Two-electron density-matrix bounds for H₂NBHCHO, (8e, 8o)

The model geometry is planar Cs, with these bond lengths in Å: C–O 1.21; B–C 1.61; B–N 1.38; C–H1 1.12; B–H2 1.20; N–H3 1.01; N–H4 1.01. Angles: N–B–C 114°, O–C–B 120°, H2–B–C 124°, H1–C–B 121°, H3–N–B 118°, H4–N–B 126°. Dihedrals: N–B–C–O 0°, H3–N–B–C 0°. H is the Coulomb Hamiltonian of 8 electrons in the 8 natural orbitals of a ¹A′ CASSCF/cc-pVDZ solution, with 11 inner orbitals (11 a′) kept full. This finite model is defined by its integrals in double precision, and its lower bounds say nothing about the continuum.

Orbitals (Cs labels; main atomic weights):
1 (a′): σ(B–N, B–H2); N 2p 27%, H2 1s 23%, B 2s 22%
2 (a′): σ(B–N, B–H2); B 2p 40%, H2 1s 27%, N 2p 22%
3 (a″): π(B–N); N 2p 77%, B 2p 21%
4 (a″): π(C–O); O 2p 63%, C 2p 36%
5 (a″): π*(C–O); C 2p 55%, O 2p 36%
6 (a″): π*(B–C, B–N); B 2p 56%, N 2p 17%, non-valence 21%
7 (a′): σ*(B–N, B–H2); B 2s 43%, H2 1s 23%, B 2p 13%
8 (a′): σ*(B–N, B–H2); B 2p 51%, H2 1s 25%

The determinant Φ with occupations |22220000⟩ lies at −194.2299 hartree. E is H's lowest singlet eigenvalue, in millihartree (mEh) from there, and −E will be called the correlation energy. How closely does each positivity condition bound E, and what does it forbid?

Energy bounds are rounded outwards (lower ones down, upper ones up). The gaps and percentages that follow come from the printed numbers, and are rounded down where marked ≥.

⟨H⟩ is linear in the one- and two-electron density matrices (the moments), so its minimum under conditions that every state obeys is a lower bound, here certified in interval arithmetic. The minimizing moments are called the optimum. With annihilators a, occupations n = a†a and their total N, ⟨B†B⟩ ≥ 0 for any linear combination B of monomials aa (D), a†a† (Q) or a†a (G). For aaa (T1) or a†aa (T2), the three-electron terms cancel in ⟨B†B + BB†⟩ ≥ 0. The moments are spin-invariant, and obey the sum rules ⟨X(N − 8)⟩ = ⟨XS_z⟩ = 0 for X = 1 or a†a. So the 8 electrons form 10 singlet and 18 triplet pairs, as do the 8 holes. The 580 distinct moments fill blocks of these sizes.
operators | A′ | A″
D, Q, spin 0 | 20 | 16
D, Q, spin 1 | 12 | 16
G, spin 0 | 32 | 32
G, spin 1 | 32 | 32
T1, spin 1/2 | 84 | 84
T1, spin 3/2 | 28 | 28
T2, spin 1/2 | 256 | 256
T2, spin 3/2 | 112 | 112

H couples Φ by V = 170 mEh to a function with occupations |22202000⟩ that lies Δ = 797 above it, so those two alone reach about Δ/2 − √(V² + Δ²/4) = −35. Full CI (900 ¹A′ functions) gives a state Ψ with the leading weights |22220000⟩ 0.928, |22202000⟩ 0.039, |22020200⟩ 0.0078, |11220011⟩ 0.0047, |12120110⟩ 0.0024, |22021100⟩ 0.0022 and occupations 1.985, 1.982, 1.969, 1.917, 0.085, 0.029, 0.019, 0.014. Ψ proves E ≤ −95.6273 and is numerically exact, so a lower bound's gap to that is its own slack. Among cheaper upper bounds, CISD (81 functions) gives −91.1, CISDT (289 functions) gives −91.3 and CISDTQ (611 functions) gives −95.550.

In the ladder, Pauli caps each spin orbital at one electron. An eigenvalue is the least value of a condition's mean square over B with coefficients of norm 1, and the last column has those below −10⁻⁵ of the next two conditions, at each optimum.
conditions | E ≥ | gap | gap over −E | seconds | eigenvalues
D | −4216 | 4120.3727 | 4309% | 0.2 | Q −3.0, G −12
D+Pauli | −3311 | 3215.3727 | 3362% | 0.2 | Q −1.0, G −6.0
DQ | −248.1 | 152.4727 | 159% | 0.2 | G −0.70, T1 −0.12
DG | −100.97 | 5.3427 | 5.6% | 0.3 | Q −0.021, T1 −0.020
DQG | −99.13 | 3.5027 | 3.7% | 0.3 | T1 −0.0040, T2 −0.0056
DQG+T1 | −96.452 | 0.8247 | 0.86% | 0.9 | T2 −0.0021
DQG+T2 | −95.7283 | 0.1010 | 0.11% | 6.4 | –
DQG+T1+T2 | −95.7275 | 0.1002 | 0.10% | 7.3 | –

D alone lets orbital 4 [π(C–O)] hold 3.74 electrons, and Pauli closes 22% of the D gap.

The D+Pauli optimum violates Q, for example on orbital 2 [σ(B–N, B–H2)]. For B = a†₂↑a†₂↓, B†B = (1−n₂↑)(1−n₂↓) = 1 − n₂↑ − n₂↓ + n₂↑n₂↓ has the mean 0.004 in Ψ, but −0.976 in that optimum. In all, Q closes 95% of the D+Pauli gap. Imposing this inequality alone gives E ≥ −3238, or 2.4% of the gain from Q.

The DQ optimum violates G, for example on orbitals 1 [σ(B–N, B–H2)] and 4 [π(C–O)]. For B = a†₁↑a₄↓, B†B = (1−n₁↑)n₄↓ = n₄↓ − n₁↑n₄↓ has the mean 0.007 in Ψ, but −0.018 in that optimum. In all, G closes 98% of the DQ gap. Imposing this inequality alone gives E ≥ −247.6, or 0.3% of the gain from G. All of G on these 2 orbitals gives E ≥ −247.5, or 0.4% of that gain.

The DG optimum violates Q, for example on orbitals 1 [σ(B–N, B–H2)], 4 [π(C–O)] and 5 [π*(C–O)]. Take B₁ = a†₁↑a†₁↓ and B₂ = a†₄↑a†₅↓.
rounded mean of | Ψ | DG
B₁†B₁ = (1−n₁↑)(1−n₁↓) = 1 − n₁↑ − n₁↓ + n₁↑n₁↓ | 0.003 | 0.001
B₂†B₂ = (1−n₄↑)(1−n₅↓) = 1 − n₄↑ − n₅↓ + n₄↑n₅↓ | 0.001 | −0.001
B₁†B₂ = a₁↓a₁↑a†₄↑a†₅↓ = a†₄↑a†₅↓a₁↓a₁↑ | 0.000 | −0.006
The last column's −0.001 for B₂ is already impossible, and the cross term makes it worse. For B = B₁ + B₂, ⟨B†B⟩ = 0.001 − 0.001 − 2×0.006 = −0.012, against 0.004 in Ψ. In all, Q closes 34% of the DG gap. Imposing this 2×2 block alone gives E ≥ −100.94, or 1.6% of the gain from Q. All of Q on these 3 orbitals gives E ≥ −100.91, or 3.3% of that gain.

The DQG optimum violates T1, for example on orbitals 2 [σ(B–N, B–H2)] and 7, 8 [σ*(B–N, B–H2)]. For B = a₈↑a₇↑a₂↑ (braces are anticommutators), {B†, B} = n₂↑n₇↑n₈↑ + (1−n₂↑)(1−n₇↑)(1−n₈↑) = 1 − n₂↑ − n₇↑ − n₈↑ + n₂↑n₇↑ + n₂↑n₈↑ + n₇↑n₈↑ has the mean 0.0002 in Ψ, but −0.0009 in that optimum. In all, T1 closes 76% of the DQG gap. Imposing this inequality alone gives E ≥ −99.08, or 1.9% of the gain from T1. All of T1 on these 3 orbitals gives E ≥ −99.06, or 2.6% of that gain.

The DQG optimum violates T2, for example on orbitals 1 [σ(B–N, B–H2)], 5 [π*(C–O)] and 6 [π*(B–C, B–N)]. Take B₁ = a†₅↓a₆↑a₁↓ and B₂ = a†₅↓a₅↑a₁↓.
rounded mean of | Ψ | DQG
{B₁†, B₁} = n₁↓(1−n₅↓)n₆↑ + (1−n₁↓)n₅↓(1−n₆↑) = n₅↓ − n₁↓n₅↓ + n₁↓n₆↑ − n₅↓n₆↑ | 0.0111 | 0.0097
{B₂†, B₂} = n₁↓n₅↑(1−n₅↓) + (1−n₁↓)(1−n₅↑)n₅↓ | 0.0023 | 0.0031
{B₁†, B₂} = [n₁↓(1−n₅↓) − (1−n₁↓)n₅↓]a†₆↑a₅↑ = (n₁↓ − n₅↓)a†₆↑a₅↑ | 0.0039 | 0.0067
In the last column the cross term's size exceeds the Cauchy–Schwarz limit √(0.0097×0.0031) = 0.0055. For B = B₁ − 2B₂, ⟨B†B + BB†⟩ = 0.0097 + 4×0.0031 − 4×0.0067 = −0.0047, against 0.0047 in Ψ. In all, T2 closes 97% of the DQG gap. Imposing this 2×2 block alone gains next to nothing. All of T2 on these 3 orbitals gives E ≥ −99.09, or 1.2% of the gain from T2.

The DQG+T1 optimum violates T2, for example on orbitals 3 [π(B–N)], 4 [π(C–O)] and 5 [π*(C–O)]. Take B₁ = a†₅↓a₄↑a₃↑, B₂ = a†₄↓a₅↑a₃↑, B₃ = a†₃↓a₅↑a₄↑ and B₄ = a†₄↓a₅↑a₄↑.
rounded mean of | Ψ | DQG+T1
{B₁†, B₁} = n₃↑n₄↑(1−n₅↓) + (1−n₃↑)(1−n₄↑)n₅↓ = n₅↓ + n₃↑n₄↑ − n₃↑n₅↓ − n₄↑n₅↓ | 0.943716 | 0.942967
{B₂†, B₂} = n₃↑(1−n₄↓)n₅↑ + (1−n₃↑)n₄↓(1−n₅↑) | 0.052727 | 0.053180
{B₃†, B₃} = (1−n₃↓)n₄↑n₅↑ + n₃↓(1−n₄↑)(1−n₅↑) | 0.002037 | 0.002137
{B₄†, B₄} = n₄↑(1−n₄↓)n₅↑ + (1−n₄↑)n₄↓(1−n₅↑) | 0.000444 | 0.000499
{B₁†, B₂} = −[n₃↑ + (1−n₃↑)]a†₄↑a†₄↓a₅↓a₅↑ = −a†₄↑a†₄↓a₅↓a₅↑ | 0.194788 | 0.195089
{B₁†, B₃} = [n₄↑ + (1−n₄↑)]a†₃↑a†₃↓a₅↓a₅↑ = a†₃↑a†₃↓a₅↓a₅↑ | −0.013707 | −0.014348
{B₁†, B₄} = [n₄↑ + (1−n₄↑)]a†₃↑a†₄↓a₅↓a₅↑ = a†₃↑a†₄↓a₅↓a₅↑ | 0.008073 | 0.007196
{B₂†, B₃} = −[n₅↑ + (1−n₅↑)]a†₃↑a†₃↓a₄↓a₄↑ = −a†₃↑a†₃↓a₄↓a₄↑ | −0.001661 | −0.001802
{B₂†, B₄} = [(1−n₄↓)n₅↑ − n₄↓(1−n₅↑)]a†₃↑a₄↑ = −(n₄↓ − n₅↑)a†₃↑a₄↑ | 0.003618 | 0.003620
{B₃†, B₄} = −[n₄↑n₅↑ − (1−n₄↑)(1−n₅↑)]a†₄↓a₃↓ = (1 − n₄↑ − n₅↑)a†₄↓a₃↓ | 0.000363 | 0.000540
For B = B₁ − 7B₂ − 11B₃ + 46B₄, the last column gives ⟨B†B + BB†⟩ = 0.942967 + 49×0.053180 + 121×0.002137 + 2116×0.000499 − 14×0.195089 + 22×0.014348 + 92×0.007196 − 154×0.001802 − 644×0.003620 − 1012×0.000540 = −0.045578, against 0.077416 in Ψ. In all, T2 closes 88% of the DQG+T1 gap. Imposing this 4×4 block alone gains next to nothing. All of T2 on these 3 orbitals gives E ≥ −96.448, or 0.6% of the gain from T2.

The optima's moments, here and above, are uncertified. In this selection, n with no arrow counts both spins, and S is an orbital's spin.
rounded mean of | Ψ | DQG+T1+T2 | DQG+T1 | DQG | DQ
n₁ | 1.985 | 1.985 | 1.985 | 1.983 | 1.939
n₂ | 1.982 | 1.982 | 1.981 | 1.982 | 1.934
n₃ | 1.969 | 1.969 | 1.968 | 1.965 | 1.920
n₄ | 1.917 | 1.917 | 1.917 | 1.916 | 1.895
n₅ | 0.085 | 0.085 | 0.086 | 0.088 | 0.106
n₆ | 0.029 | 0.029 | 0.030 | 0.032 | 0.079
n₇ | 0.019 | 0.019 | 0.019 | 0.019 | 0.067
n₈ | 0.014 | 0.014 | 0.015 | 0.016 | 0.060
a†₅↑a†₅↓a₄↓a₄↑ | −0.195 | −0.195 | −0.195 | −0.195 | −0.195
a†₆↑a†₆↓a₃↓a₃↑ | −0.090 | −0.090 | −0.091 | −0.092 | −0.205
a†₈↑a†₈↓a₂↓a₂↑ | −0.045 | −0.045 | −0.047 | −0.055 | −0.149
S₃·S₆ | −0.005 | −0.004 | −0.005 | −0.004 | −0.001

So −95.7275 ≤ E ≤ −95.6273. CISD provably holds at least 91.1/99.13 ≥ 91.8% of the correlation energy by DQG, and 91.1/95.7275 ≥ 95.1% by DQG+T1+T2.